Bottom of the lowest band, from local energies, in an oblique lattice with plane group p2

A particle in the infinite continuum has H = −∇² + V, where

V = 0.4 C₁ − 0.4 C₂
C₁ = cos x
C₂ = cos(x − y)

The coordinates are the phases bᵢ·r of the cell's reciprocal basis, so ∇² = ∂x² + 0.5∂x∂y + 2∂y², with energies in units of ħ²b₁²/2m. Reciprocal vectors G = (h, j) have integer entries, and |G|² = h² + 0.5hj + 2j². Bound the least energy E₀, which is measured from V's mean.

Bounds are rounded outwards (lower ones down, upper ones up). Percentages come from the printed numbers.

Term by term, V ≥ v = −(0.4×1 + 0.4×1) = −0.8. To improve on E₀ ≥ −0.8, write H = (∇ + ∇S)†·(∇ + ∇S) + ε, with S real and periodic. Here ε = V + ∇²S − |∇S|² is the local energy of exp(−S). The first term is nonnegative and annihilates exp(−S), so min ε ≤ E₀ ≤ max ε (Barta).

Build S from C₁ and C₂. Each symmetrized wave C below has −∇²C = tC, so its coefficient in ∇Cᵢ·∇Cⱼ is that in CᵢCⱼ times (tᵢ + tⱼ − t)/2.

wave | t | size at most
C₁ | 1 | 1
C₂ | 2.5 | 1
C₃ = cos y | 2 | 1
C₄ = cos 2x | 4 | 1
C₅ = cos(2x − y) | 5 | 1
C₆ = cos(2x − 2y) | 10 | 1

C₁² = 1/2 + (1/2) C₄, so |∇C₁|² = 1/2 − (1/2) C₄
C₁C₂ = (1/2) C₃ + (1/2) C₅, so ∇C₁·∇C₂ = (3/8) C₃ − (3/8) C₅
C₂² = 1/2 + (1/2) C₆, so |∇C₂|² = 5/4 − (5/4) C₆

For S = s₁C₁ + s₂C₂, ε has mean −0.5 s₁² − 1.25 s₂², and its terms include C₁ times 0.4 − s₁ and C₂ times −0.4 − 2.5 s₂.

The coefficients 0.4 and −0.16 would make ∇²S cancel V. Tuned for a term-by-term estimate, S = 0.38 C₁ − 0.16 C₂ gives
ε = −0.1042 + 0.02 C₁ + 0.0456 C₃ + 0.0722 C₄ − 0.0456 C₅ + 0.032 C₆.
The waves add up to at most 0.2154 in size, so E₀ ≥ −0.320.

Tuned for the true minimum, S = 0.28 C₁ − 0.14 C₂ gives
ε = −0.0637 + 0.12 C₁ − 0.05 C₂ + 0.0294 C₃ + 0.0392 C₄ − 0.0294 C₅ + 0.0245 C₆.
Subdivision proves −0.228 ≤ ε ≤ 0.18 everywhere.

Since min ε is concave in S, it can be maximized numerically, and then proved by subdivision. The listed waves join S in order of their terms' sizes in the last ε above. The shortfall is measured from the upper end of −0.10737916 ≤ E₀ ≤ −0.10737914, which Ritz's method and a Schur complement give in 468 fully symmetric functions (the ground state is positive, so it has that symmetry).

waves in S | rounded coefficients of C₁, C₂ | E₀ ≥ | relative shortfall | time
C₁ and C₂ | 0.28, −0.14 | −0.228 | 112% | 58 ms
+ C₃, C₄ | 0.35, −0.14 | −0.154 | 43% | 44 ms
+ C₅, C₆ | 0.36, −0.15 | −0.126 | 17% | 49 ms
+ 6 more from the previous row's ε | 0.38, −0.16 | −0.1108 | 3.2% | 91 ms
+ 12 more from the previous row's ε | 0.39, −0.16 | −0.10762 | 0.22% | 0.2 s
+ 24 more from the previous row's ε | 0.39, −0.16 | −0.1073845 | 0.0050% | 0.6 s

Second-order perturbation theory gives −0.4²×(1/2)/1 − 0.4²×(1/2)/2.5 ≈ −0.1120, which is provably too low, by about 4.3% of |E₀|.

Scale V by λ, and compare the first row's bound and relative shortfall with those of the Schur complement on the 4 functions of least t, which lowers λV among the rest to a floor proved afresh for each λ. Barta's bounds use the unrounded coefficients.

λ | E₀ at most | floor of λV | rounded coefficients in S | Barta | Schur
0.25 | −0.00698002 | −0.2 | 0.094, −0.039 | −0.01915 (174%) | −0.00698039 (0.0053%)
1 | −0.10737914 | −0.8 | 0.28, −0.14 | −0.228 (112%) | −0.10772 (0.32%)
4 | −1.25 | −3.2 | 0.62, −0.38 | −1.72 (38%) | −1.39 (11%)
16 | −8.53 | −12.8 | 1.3, −0.88 | −9.42 (10%) | −11.83 (39%)

Barta's bound is the higher only at λ = 16.